Delsarte–Yudin bounds for 256 particles on the sphere S¹⁹ with the softened repulsion 1/(r² + 0.5)

N = 256 classical particles lie on the unit sphere in ℝ²⁰, and r is the chord between two. The energy E sums 1/(r² + 0.5) over all 32640 pairs, and E₀ is its minimum.

Bounds are rounded outwards (lower ones down, upper ones up). Gaps come from the printed bounds, and shares of the gap are rounded so that they add up.

With t = x·y = 1 − r²/2, a pair has f(t) = 1/(2.5 − 2t). The zonal polynomials of S¹⁹ are P₁ = t, P₂ = (20t² − 1)/19, P₃ = (22t³ − 3t)/19, P₄ = (176t⁴ − 44t² + 1)/133, P₅ = (208t⁵ − 80t³ + 5t)/133, … By the addition theorem, each structure factor S_k = 1 + (1/128) Σ_pairs P_k(t) is a sum of squares. For h = Σ c_k P_k,
E = 32768 c₀ − 128 h(1) + Σ_pairs (f − h) + 128 Σ_(k≥1) c_k S_k,
so E₀ ≥ 32768 c₀ − 128 h(1) if h ≤ f and c₁, c₂, … ≥ 0.

Where should h touch f? The uniform moments are ⟨t^j⟩ = 0, 1/20, 0, 3/440, 0, … If S₁ to S_m vanished, a particle's 255 partners would have Σ t^j = 256⟨t^j⟩ − 1 = −1, 59/5, −1, 41/55, −1, … up to j = m. Rule m, the Gauss or Radau quadrature for these sums, puts w partners at each root t of a polynomial. As f's derivatives are nonnegative, its Hermite interpolant there is an h ≤ f. Each has c_k ≥ 0, and proves E₀ ≥ 128 Σ w f. The last column is the rule's own 1 + Σ w P_(m+1)(t), which no real configuration can make negative. All entries are calculated from the unrounded t and w.
m | polynomial | t (w) | f(t) | lower bound | S_(m+1)
1 | 255t + 1 | −0.004 (255) | 0.3987 | 13015 | −12
2 | (t + 1)(635t − 27) | −1 (11.36), 0.043 (243.64) | 0.2222, 0.4141 | 13236 | −12
3 | 1175t² + 95t − 54 | −0.259 (106.17), 0.178 (148.83) | 0.3314, 0.4663 | 13387.36 | −0.16
4 | (t + 1)(594t² + 41t − 27) | −1 (0.16), −0.250 (109.01), 0.181 (145.83) | 0.2222, 0.3332, 0.4679 | 13388.70 | 1.2
At m = 5, 286t³ + 2090t² + 151t − 95 has a root outside (−1, 1). Rule 4 has S₆ = 1.6, S₇ = 0.72, S₈ = 1.0, S₉ = 0.88, S₁₀ = 1.2, and nothing negative up to k = 18, so by duality those degrees add nothing.

For an explicit h of degree 4, round the nodes to −1, −0.3, −0.3, 0.2, 0.2 (doubled where h is tangent). Calculated unrounded and shown to 6 decimals, f's divided differences are
order 0: 0.222222, 0.322581, 0.322581, 0.47619, 0.47619
order 1: 0.143369, 0.208117, 0.30722, 0.453515
order 2: 0.092496, 0.198206, 0.29259
order 3: 0.088092, 0.188768
order 4: 0.083897
h = 0.222222 + 0.143369(t + 1) + 0.092496(t + 1)(t + 0.3) + 0.088092(t + 1)(t + 0.3)² + 0.083897(t + 1)(t + 0.3)²(t − 0.2)
= 0.399758 + 0.32037t + 0.264485t² + 0.205547t³ + 0.083897t⁴
= 0.413555 + 0.3484 P₁ + 0.271186 P₂ + 0.177518 P₃ + 0.063399 P₄.
Here f − h = (t + 1)(t + 0.3)²(t − 0.2)² f⁽⁵⁾(ξ)/120 ≥ 0, h(1) = 1.274058 and E₀ ≥ 13388.2.

The best of 21 numerical descents has, numerically, 256 inequivalent sites, with t from −0.533 to 0.355. Its verified energy gives 13388.70 ≤ E₀ ≤ 13393.65. Random positions average 13516.2, so the correlation energy (the amount that the upper bound saves) is 122.6. Relative to the correlation energy, the gap is 309% at degree 1, 129% at 2, 5.1% at 3 and 4.0% at 4.

Of the remaining gap of 4.95, Σ (f − h) supplies 54.1% (all shares are uncertified, and from unrounded values). Here the trial's pairs are assigned to the relaxed optimum's nearest shell in t:
r | partners, relaxed | partners, trial | share of gap
1.279 | 146 | 148.35 | 35.7%
1.581 | 109 | 106.65 | 18.4%
2.000 | 0.16 | 0 | 0%
The S_k supply 45.9%. Forbidding P_k at degree 4 adds the last column to the relative gap. A 0 means zero within the solvers' tolerance.
k | c_k | relaxed S_k | trial S_k | share of gap | loss
1 | 0.348 | 0 | 2.8×10⁻¹¹ | under 0.1% | 2600%
2 | 0.270 | 0 | 6.0×10⁻⁵ | under 0.1% | 305%
3 | 0.178 | 0 | 0.0046 | 2.2% | 124%
4 | 0.0653 | 0 | 0.26 | 43.7% | 1.1%

No slack term can exceed the gap, so a ground state has S₁ ≤ 4.95/(128c₁) ≤ 0.12, or |Σx| ≤ 5.6.